A relativistic kinetic energy with a quartic potential on the line

(a) A particle on the line has H = √(p² + M²) + V with M = 0 and V = 4x⁴ + x²/4 − |x| (ħ = c = 1). Enclose its lowest energy E₀ among odd states.
(b) As in (a), with V = 4x⁴ + x² − |x|.
(c) As in (a), with V = 4x⁴ + 4x² − |x|.

Bounds are rounded outwards (lower ones down, upper ones up), and Kato's constant is rounded down. Gaps and percentages come from the rounded numbers as printed.

(a) Writing ψ = xf(|x|) makes f a radial function in 3 dimensions, on which |p| acts as it does there. As e^(−t|p|) preserves positivity, Barta's |p| ≥ (|p|φ)/φ holds for φ > 0. On the Poisson kernel b(b² + x²)^(−2), and on its integral over b, |p| acts as −∂/∂b. Take x > 0, since all terms are even.

Kato's inequality has the constant 2/π > 5/8 here, so |p| ≥ (5/8)/x. With U = V + (5/8)/x,
  x(U − 1) = 4x⁵ + x³/4 − x² − x + 5/8 = (x − 7/12)²(4x³ + 14x²/3 + 13x/3 + 101/216) + 2(x − 625/1296)² + 79/104976 ≥ 0
so E₀ ≥ 1.

φ = (4/9 + x²)^(−1) gives |p| ≥ (4/3)/(4/9 + x²). With U = V + (4/3)/(4/9 + x²),
  (9x² + 4)(U − 19/12) = 36x⁶ + 73x⁴/4 − 9x³ − 53x²/4 − 4x + 17/3 = (x − 7/12)²(36x⁴ + 42x³ + 55x² + 327x/8 + 283/18) + 1499x/3456 + 821/2592 ≥ 0
so E₀ ≥ 19/12 > 1.583.

φ = (1 + x²)^(−2) gives |p| ≥ (3 − x²)/(1 + x²). With U = V + (3 − x²)/(1 + x²),
  (x² + 1)(U − 48/25) = 4x⁶ + 17x⁴/4 − x³ − 267x²/100 − x + 27/25 = (x − 3/5)²(4x⁴ + 24x³/5 + 899x²/108 + 65x/9 + 3) + 166x⁴/675 + 29x³/750 ≥ 0
so E₀ ≥ 48/25 = 1.92.

Upper bound. The state f = e^(−a²x²/2) has ⟨H⟩ = 2a/√π + 15/a⁴ + 3/(8a²) − 2/(√π·a). That is least near a = 2.15, and a = 9/4 gives E₀ ≤ 9/(2√π) + 1280/2187 + 2/27 − 8/(9√π) < 2.697.

So 1.920 ≤ E₀ ≤ 2.697, a gap of 27% of the height above M + min V (2.92). Numerically (uncertified) E₀ ≈ 2.6622. On the same scale the lower bounds 1.000, 1.583 and 1.920 miss it by 57%, 37% and 25%, and the upper by 1.2%.

(b) Kato's inequality has the constant 2/π > 5/8 here, so |p| ≥ (5/8)/x. With U = V + (5/8)/x,
  x(U − 6/5) = 4x⁵ + x³ − x² − 6x/5 + 5/8 = x(x − 1/2)²(4x² + 4x + 4) + 2(x − 11/20)² + 1/50 ≥ 0
so E₀ ≥ 6/5 = 1.2.

φ = (4/9 + x²)^(−1) gives |p| ≥ (4/3)/(4/9 + x²). With U = V + (4/3)/(4/9 + x²),
  (9x² + 4)(U − 11/6) = 36x⁶ + 25x⁴ − 9x³ − 25x²/2 − 4x + 14/3 = (x − 1/2)²(36x⁴ + 36x³ + 52x² + 34x + 1/2) + 8(x − 3/4)² + 1/24 ≥ 0
so E₀ ≥ 11/6 > 1.833.

φ = (1 + x²)^(−2) gives |p| ≥ (3 − x²)/(1 + x²). With U = V + (3 − x²)/(1 + x²),
  (x² + 1)(U − 17/8) = 4x⁶ + 5x⁴ − x³ − 17x²/8 − x + 7/8 = x(x − 1/2)²(4x³ + 4x² + 8x + 6) + (15/8)(x − 2/3)² + 1/24 ≥ 0
so E₀ ≥ 17/8 = 2.125.

Upper bound. The state f = e^(−a²x²/2) has ⟨H⟩ = 2a/√π + 15/a⁴ + 3/(2a²) − 2/(√π·a). That is least near a = 2.23, and a = 7/3 gives E₀ ≤ 14/(3√π) + 1215/2401 + 27/98 − 6/(7√π) < 2.931.

So 2.125 ≤ E₀ ≤ 2.931, a gap of 26% of the height above M + min V (3.08). Numerically (uncertified) E₀ ≈ 2.9043. On the same scale the lower bounds 1.200, 1.833 and 2.125 miss it by 55%, 35% and 25%, and the upper by 0.87%.

(c) Kato's inequality has the constant 2/π > 5/8 here, so |p| ≥ (5/8)/x. With U = V + (5/8)/x,
  x(U − 7/4) = 4x⁵ + 4x³ − x² − 7x/4 + 5/8 = x(x − 1/2)²(4x² + 4x + 7) + 5(x − 7/20)² + 1/80 ≥ 0
so E₀ ≥ 7/4 = 1.75.

φ = (1/4 + x²)^(−1) gives |p| ≥ 1/(1/4 + x²). With U = V + 1/(1/4 + x²),
  (4x² + 1)(U − 8/3) = 16x⁶ + 20x⁴ − 4x³ − 20x²/3 − x + 4/3 = x(x − 1/2)²(16x³ + 16x² + 32x + 24) + (28/3)(x − 3/8)² + 1/48 ≥ 0
so E₀ ≥ 8/3 > 2.666.

φ = (4/9 + x²)^(−2) gives |p| ≥ (2 − 3x²/2)/(4/9 + x²). With U = V + (2 − 3x²/2)/(4/9 + x²),
  (9x² + 4)(U − 49/16) = 36x⁶ + 52x⁴ − 9x³ − 401x²/16 − 4x + 23/4 = x(x − 1/2)²(36x³ + 36x² + 79x + 61) + (259/16)(x − 22/37)² + 1/37 ≥ 0
so E₀ ≥ 49/16 > 3.062.

Upper bound. The state f = e^(−a²x²/2) has ⟨H⟩ = 2a/√π + 15/a⁴ + 6/a² − 2/(√π·a). That is least near a = 2.54, and a = 5/2 gives E₀ ≤ 5/√π + 48/125 + 24/25 − 4/(5√π) < 3.714.

So 3.062 ≤ E₀ ≤ 3.714, a gap of 17% of the height above M + min V (3.77). Numerically (uncertified) E₀ ≈ 3.7099. On the same scale the lower bounds 1.750, 2.666 and 3.062 miss it by 52%, 28% and 17%, and the upper by 0.11%.